Thermal magnetization of the spin-½ transverse-field Ising ferromagnet on the simple cubic lattice at T = 10

The infinite simple cubic lattice has a site at each integer (x,y,z). Bonds join sites that differ by (1,0,0), (0,1,0) or (0,0,1). Each site has Pauli matrices X, Y, Z, and H is the sum of −XᵢXⱼ over bonds and −4 Zᵢ over sites. Bound ⟨Z₁⟩, where spin 1 is on the site at (0,0,0), in any equilibrium state at temperature T = 10 that has all of H's symmetries.

Bounds are rounded outwards (lower ones down, upper ones up), unless marked "about". Gaps come from the printed numbers.

In equilibrium no local operator a can lower the free energy, which gives the energy–entropy balance ⟨a†[H,a]⟩/T ≥ ⟨a†a⟩ ln(⟨a†a⟩/⟨aa†⟩). The right side is convex, and so at least its tangent (1 + t)⟨a†a⟩ − c⟨aa†⟩ whenever c ≥ eᵗ.

Number the nearby sites 2 = (1,0,0), 3 = (−1,0,0), 4 = (0,1,0), 5 = (0,−1,0), 6 = (0,0,1), 7 = (0,0,−1), 8 = (2,0,0), 9 = (1,1,0), 10 = (1,−1,0), 11 = (1,0,1), 12 = (1,0,−1). Then [H, X₁] = −8iY₁ and [H, Z₁] = 2iY₁X₂ + 2iY₁X₃ + 2iY₁X₄ + 2iY₁X₅ + 2iY₁X₆ + 2iY₁X₇, and so on. Symmetry, with complex conjugation, reduces the averages needed below to m₁ = ⟨Z₁⟩, m₂ = ⟨X₁X₂⟩, m₃ = ⟨Y₁Y₂⟩, m₄ = ⟨Z₁Z₂⟩, m₅ = ⟨X₂X₃⟩, m₆ = ⟨X₂X₄⟩, m₇ = ⟨Z₁X₂X₃⟩ and m₈ = ⟨Z₁X₂X₄⟩. Each inequality is scaled to whole numbers.

For a lower bound:
a = X₁X₂ + Y₁Y₂ + Z₁Z₂ has ⟨a†a⟩ = 3 − 2m₂ − 2m₃ − 2m₄, ⟨aa†⟩ = 3 − 2m₂ − 2m₃ − 2m₄ and ⟨a†[H,a]⟩ = 40m₂ − 8m₅ − 32m₆, and with t = 0, c = 1 gives 5m₂ − m₅ − 4m₆ ≥ 0.
a = X₂ + iY₂ + X₁Z₂ has ⟨a†a⟩ = 3 − 2m₁ + 2m₂, ⟨aa†⟩ = 3 + 2m₁ − 2m₂ and ⟨a†[H,a]⟩ = −12 + 22m₁ + 16m₂ − 8m₃ + 4m₅ + 16m₆ − 2m₇ − 8m₈, and with t = 1/8, c = 17/15 gives −141 + 806m₁ − 350m₂ − 96m₃ + 48m₅ + 192m₆ − 24m₇ − 96m₈ ≥ 0.
a = X₂ + iY₂ + X₁ + iY₁ has ⟨a†a⟩ = 4 − 4m₁ + 2m₂ + 2m₃, ⟨aa†⟩ = 4 + 4m₁ + 2m₂ + 2m₃ and ⟨a†[H,a]⟩ = −32 + 36m₁ + 8m₂ − 16m₃ − 4m₄ + 4m₇ + 16m₈, and with t = −1/4, c = 11/14 gives −214 + 682m₁ + 61m₂ − 107m₃ − 28m₄ + 28m₇ + 112m₈ ≥ 0.
a = X₂ + iY₂ − X₁ − iY₁ has ⟨a†a⟩ = 4 − 4m₁ − 2m₂ − 2m₃, ⟨aa†⟩ = 4 + 4m₁ − 2m₂ − 2m₃ and ⟨a†[H,a]⟩ = −32 + 28m₁ + 40m₂ + 16m₃ + 4m₄ − 4m₇ − 16m₈, and with t = −1/2, c = 5/8 gives −54 + 146m₁ + 75m₂ + 27m₃ + 8m₄ − 8m₇ − 32m₈ ≥ 0.
Stationarity, ⟨[H, X₁Y₂]⟩ = 0, gives m₁ − 4m₂ + 4m₃ + m₇ + 4m₈ = 0.
Added with weights 138, 3, 2, 7, 72, these make −1229 + 4876m₁ − m₂ − 25m₃ + 6m₅ + 24m₆ ≥ 0. As no m exceeds 1 in size, m₁ ≥ 51/212, about 0.241.

For an upper bound:
a = X₂ − iY₂ has ⟨a†a⟩ = 2 + 2m₁, ⟨aa†⟩ = 2 − 2m₁ and ⟨a†[H,a]⟩ = 16 + 16m₁ + 12m₂, and with t = 1, c = 11/4 gives 31 − 79m₁ + 12m₂ ≥ 0.
As no m exceeds 1 in size, m₁ ≤ 43/79, about 0.544.

Imposing this for every a on k connected sites, at 12 equally spaced t up to ±1.1, with stationarity and positive density matrices on k + 1 sites, is a semidefinite program. Gaps are relative to the last interval's midpoint, 0.365.
k | shapes of k sites | unknown averages | m₁ ≥ | m₁ ≤ | gap | time
1 | 1 | 4 | 0.194 | 0.500 | 84% | 0.09 s
2 | 1 | 20 | 0.316 | 0.402 | 24% | 0.2 s
3 | 2 | 164 | 0.333 | 0.396 | 17% | 3 s

At k = 3, the range is [−0.984, 0.984] without the balance inequalities, [0.333, 0.833] with only the negative t, [0.252, 0.396] with only the positive t, and [0.328, 0.396] with four t up to ±0.9. Leaving out stationarity gives [0.323, 0.397]. At other temperatures, with the t spaced to suit, it is [0.097, 0.102] at T = 40, [0.188, 0.203] at T = 20, [0.478, 0.683] at T = 5 and [0.576, 0.923] at T = 5/2.